Bounds on the charge dispersion of a superconducting island with Josephson energy −30 cos φ − 4 cos 2φ − 0.6 cos 3φ

A superconducting island has H = 4(n − g)² + V in units of its charging energy e²/2C, with V = −30 cos φ − 4 cos 2φ − 0.6 cos 3φ. The phase φ has period 2π, and n = −i d/dφ counts Cooper pairs, with no cut-off. The offset charge is g. V has a local minimum of −34.6 at φ = 0; a local maximum of 26.6 at φ = π. Bound the charge dispersion, Δ, which is the ground energy at g = ½ minus that at g = 0.

Bounds, including derived ones, are rounded outwards (lower ones down, upper ones up). Percentages and the relative width of Δ's interval come from the printed numbers.

Gauging g away makes ψ periodic at g = 0 and antiperiodic at g = ½. Let E₀ be the lowest periodic level, and E₊ and E₋ the lowest even and odd antiperiodic ones, so that Δ = min(E₊, E₋) − E₀. In z = cos φ, V = −2.4z³ − 8z² − 28.2z + 4. Each of these states has the sign of a known function G, so μₜ = ∫zᵗ Gψ dφ are moments of a positive measure (Handy and Bessis). Write (H − E)Gh = GR, with primes for d/dz. Then ∫GRψ = 0 for h = zᵗ is their recursion, and their Hankel minors are nonnegative.
For E₀, with G = 1 and μ₀ = 1:
  R = (4z² − 4)h″ + 4zh′ + (−2.4z³ − 8z² − 28.2z + 4 − E)h
  −2.4μₜ₊₃ − 8μₜ₊₂ − 28.2μₜ₊₁ + [4(t² + 1) − E]μₜ − 4t(t − 1)μₜ₋₂ = 0
  μ₃ = (20 − 5E − 141μ₁ − 40μ₂)/12
  μ₄ = (−200 + 50E + 1530μ₁ − 15Eμ₁ − 23μ₂)/36
  μ₅ = (−1900 + 115E − 1557μ₁ + 600Eμ₁ + 21440μ₂ − 180Eμ₂)/432
For E₊, with G = cos(φ/2) and μ₀ = 1:
  R = (4z² − 4)h″ + (8z − 4)h′ + (−2.4z³ − 8z² − 28.2z + 5 − E)h
  −2.4μₜ₊₃ − 8μₜ₊₂ − 28.2μₜ₊₁ + [(4t² + 4t + 5) − E]μₜ − 4tμₜ₋₁ − 4t(t − 1)μₜ₋₂ = 0
  μ₃ = (25 − 5E − 141μ₁ − 40μ₂)/12
  μ₄ = (−310 + 50E + 1605μ₁ − 15Eμ₁ − 23μ₂)/36
  μ₅ = (385 + 115E − 5997μ₁ + 600Eμ₁ + 23060μ₂ − 180Eμ₂)/432
For E₋, with G = sin(φ/2) and μ₀ = 1:
  R = (4z² − 4)h″ + (8z + 4)h′ + (−2.4z³ − 8z² − 28.2z + 5 − E)h
  −2.4μₜ₊₃ − 8μₜ₊₂ − 28.2μₜ₊₁ + [(4t² + 4t + 5) − E]μₜ + 4tμₜ₋₁ − 4t(t − 1)μₜ₋₂ = 0
  μ₃ = (25 − 5E − 141μ₁ − 40μ₂)/12
  μ₄ = (−190 + 50E + 1605μ₁ − 15Eμ₁ − 23μ₂)/36
  μ₅ = (−4415 + 115E − 3117μ₁ + 600Eμ₁ + 23060μ₂ − 180Eμ₂)/432

An h with R > 0 contradicts this, and so excludes E. For G = 1 and E = −23.4,
  h = −z³ − 0.5z + 0.1
  h′ = −3z² − 0.5
  h″ = −6z
  R = 2.4z⁶ + 8z⁵ + 29.4z⁴ − 59.64z³ + 13.3z² + 5.48z + 2.74
R is positive for −1 < z < 1, with minimum 0.17 at z ≈ 0.864. Here h changes sign at z ≈ 0.187. Kept only where h < 0, so that hR < 0, the test function is a trial state of energy below E, so E₀ < −23.4.
For G = cos(φ/2) and E = −26.3,
  h = z³ + z² + 0.7
  h′ = 3z² + 2z
  h″ = 6z + 2
  R = −2.4z⁶ − 10.4z⁵ − 36.2z⁴ + 49.42z³ + 37.7z² − 51.74z + 13.91
R is positive for −1 < z < 1. As h > 0 too, the local energy E + R/h exceeds E, and E₊ > −26.3 (Barta).
The table has the best bounds found as more moments are used, each with an exactly checked h. Diagonalization guides the search for E.

moments up to | E₀ | E₊ | E₋ | Δ | seconds
z⁴ | [−32.7, 4.3] | [−31.8, −11.3] | [−27.9, 17.5] | ≤ 21.4 | 0.09
z⁶ | [−26.4, −23.9] | [−26.0, −24.5] | [−11.7, −4.8] | ≤ 1.9 | 0.07
z⁸ | [−25.22, −25.08] | [−25.183, −25.118] | [−7.94, −7.52] | ≤ 0.102 | 0.08
z¹⁰ | [−25.1478, −25.1437] | [−25.1467, −25.1449] | [−7.696, −7.682] | ≤ 0.0029 | 0.1
z¹² | [−25.145741, −25.145661] | [−25.145703, −25.145673] | [−7.68832, −7.68807] | ≤ 0.000068 | 0.1
z¹⁶ | [−25.145700755, −25.145700743] | [−25.1456865625, −25.1456865591] | [−7.688186249, −7.688186217] | [0.0000141805, 0.0000141959] | 0.2

The last interval for Δ has a width of 0.0011 times its midpoint. At g = ½ the ground state is even about φ = 0 in this gauge, and the first excitation energy lies in [17.4575003101, 17.4575003455].

The same method gives Δ as the capacitance is scaled, with V and the unit of energy kept. The factors 2 and 3 were not tried, as diagonalization gives too small a Δ there. The semiclassical estimate is 2ω exp(−S)/√(eπ), where ω is a well's harmonic quantum and S the action under the barrier at ω/2 above the minimum.

factor | Δ | ω | S | estimate | against the nearer bound
0.5 | [0.002271798, 0.002271801] | 28.68 | 8.727 | 0.00318 | 40% above
1 | [0.0000141805, 0.0000141959] | 20.28 | 13.553 | 1.80×10⁻⁵ | 27% above